Band bottom of a body-centred orthorhombic array of antidots with space group Ibca

A particle in the infinite continuum has H = −∇²/(4π²) + V. The cell is spanned by perpendicular vectors of lengths 1, 0.8 and 1.25, with the extra translation (1/2, 1/2, 1/2). With centres in fractional coordinates, V = 6 in balls of radius 0.09 centred at (0.1, 0.05, 0.4), (0.1, 0.45, 0.9), (0.1, 0.55, 0.6), (0.1, 0.95, 0.1), (0.4, 0.05, 0.6), (0.4, 0.45, 0.1), (0.4, 0.55, 0.4) and (0.4, 0.95, 0.9); and V = 0 elsewhere. Bound its least energy E₀.

Bounds are rounded outwards (lower ones down, upper ones up), and each term in a sum's upper bound is rounded up. Percentage widths come from the printed numbers.

The balls fill f = 16×(4π/3)×0.09³ ≈ 0.048858 of the cell. So ⟨V⟩ ≈ 0.293148, its variance is σ² ≈ 1.67295, and 0 ≤ E₀ ≤ 0.2932. Wave vectors are listed in the reciprocal basis, so exp(2πi G·r) is periodic for integers G = (h, j, l) with h + j + l even, and |G|² = h² + 1.5625j² + 0.64l². The ground state is periodic, and every wave but the constant has kinetic energy t = |G|² ≥ 1.64. Temple's bound is ⟨V⟩ − σ²/(1.64 − ⟨V⟩) ≥ −0.95, no better than min V. Capping all those t at 1.64 lowers H to 1.64 + V minus 1.64 times the projector on the constant. So E is a lower bound if 1.64 + V − E is positive, with harmonic mean at least 1.64. At E = 0.0634 that mean is 1/(0.048858/7.5766 + 0.951142/1.5766) ≈ 1.64006.

The Fourier coefficients are V(G) = V f F S, where F = 3(sin x − x cos x)/x³ at x = 2π|G| × radius, and S is the mean of exp(−2πi G·r) over the centres. Let w sum |V(G)|² over a set of equivalent G, so that by Parseval the w total σ². Among the first shells, it vanishes for (1, 0, 1), (0, 1, 1) and (1, 1, 0). Off the constant, H ≥ t, so by the Schur complement any E below 1.64 with Σ w/(t − E) ≤ ⟨V⟩ − E is a lower bound. Try E = 0.0294, with F and w calculated from unrounded values:

G | count | t | x | F | S | w | w/(t − 0.0294) ≤
(0, 0, 2) | 2 | 2.56 | 0.90 | 0.920 | 0.309 | 0.01391 | 0.00550
(2, 0, 0) | 2 | 4 | 1.13 | 0.878 | 0.309 | 0.01265 | 0.00319
(1, 1, 2) | 8 | 5.1225 | 1.28 | 0.845 | 0.238 | 0.02778 | 0.00546
(2, 1, 1) | 8 | 6.2025 | 1.41 | 0.815 | −0.532 | 0.12914 | 0.02092
(0, 2, 0) | 2 | 6.25 | 1.41 | 0.814 | 0.809 | 0.07452 | 0.01198

The remaining 1.41495, or 85% of σ², has t ≥ 6.56 and adds at most 0.21667. The total, 0.26372, is under ⟨V⟩ − E ≥ 0.26374, so E₀ ≥ 0.0294, which is worse than 0.0634.

Now keep all waves below t = Λ, and write [g] for a function's matrix in them. Schur's bound subtracts ([V²] − [V]²)/(Λ − E) from [V]. Capping the kinetic energy at Λ replaces [V] by [1/(Λ + V − E)]⁻¹ − Λ + E, since a positive g is at least [1/g]⁻¹. Either way, E is a lower bound if t plus that matrix has no eigenvalue below E.

waves | Λ | Ritz (upper) | Schur | capped | width/(⟨V⟩ − E₀) | time
1 | 1.64 | 0.30 | −0.50 | 0.06 | 296% | 4 ms
15 | 4 | 0.29 | −0.12 | 0.11 | 222% | 5 ms
55 | 8.81 | 0.248 | 0.123 | 0.169 | 98% | 10 ms
147 | 17.6 | 0.224 | 0.191 | 0.196 | 35% | 34 ms
395 | 33.3 | 0.2136 | 0.2044 | 0.2052 | 10% | 0.2 s
993 | 61.4 | 0.2122 | 0.2080 | 0.2083 | 4.8% | 2.4 s

So 0.2083 ≤ E₀ ≤ 0.2122. The table's percentages take ⟨V⟩ − E₀ as 0.080948. From 147 waves on, the width falls about as Λ^−1.6. The Ritz state has kinetic energy 0.059, and 2.6% of its weight in the balls, which fill 4.9%.

Second-order perturbation theory has Σw/t ≈ 0.005434 + 0.003163 + 0.005423 + 0.020821 + 0.011923, plus at most 0.21570. Its energy, in [0.0306, 0.2464], isn't placed on either side of E₀ by these bounds.

At other strengths:

V scaled by | ⟨V⟩ | capped, one wave | E₀ from 395 waves
−1 | −0.2931 | −4.4677 | [−0.488, −0.452]
0.25 | 0.0733 | 0.0387 | [0.06628, 0.06710]
1 | 0.2931 | 0.0634 | [0.2052, 0.2136]
4 | 1.1726 | 0.0752 | [0.426, 0.473]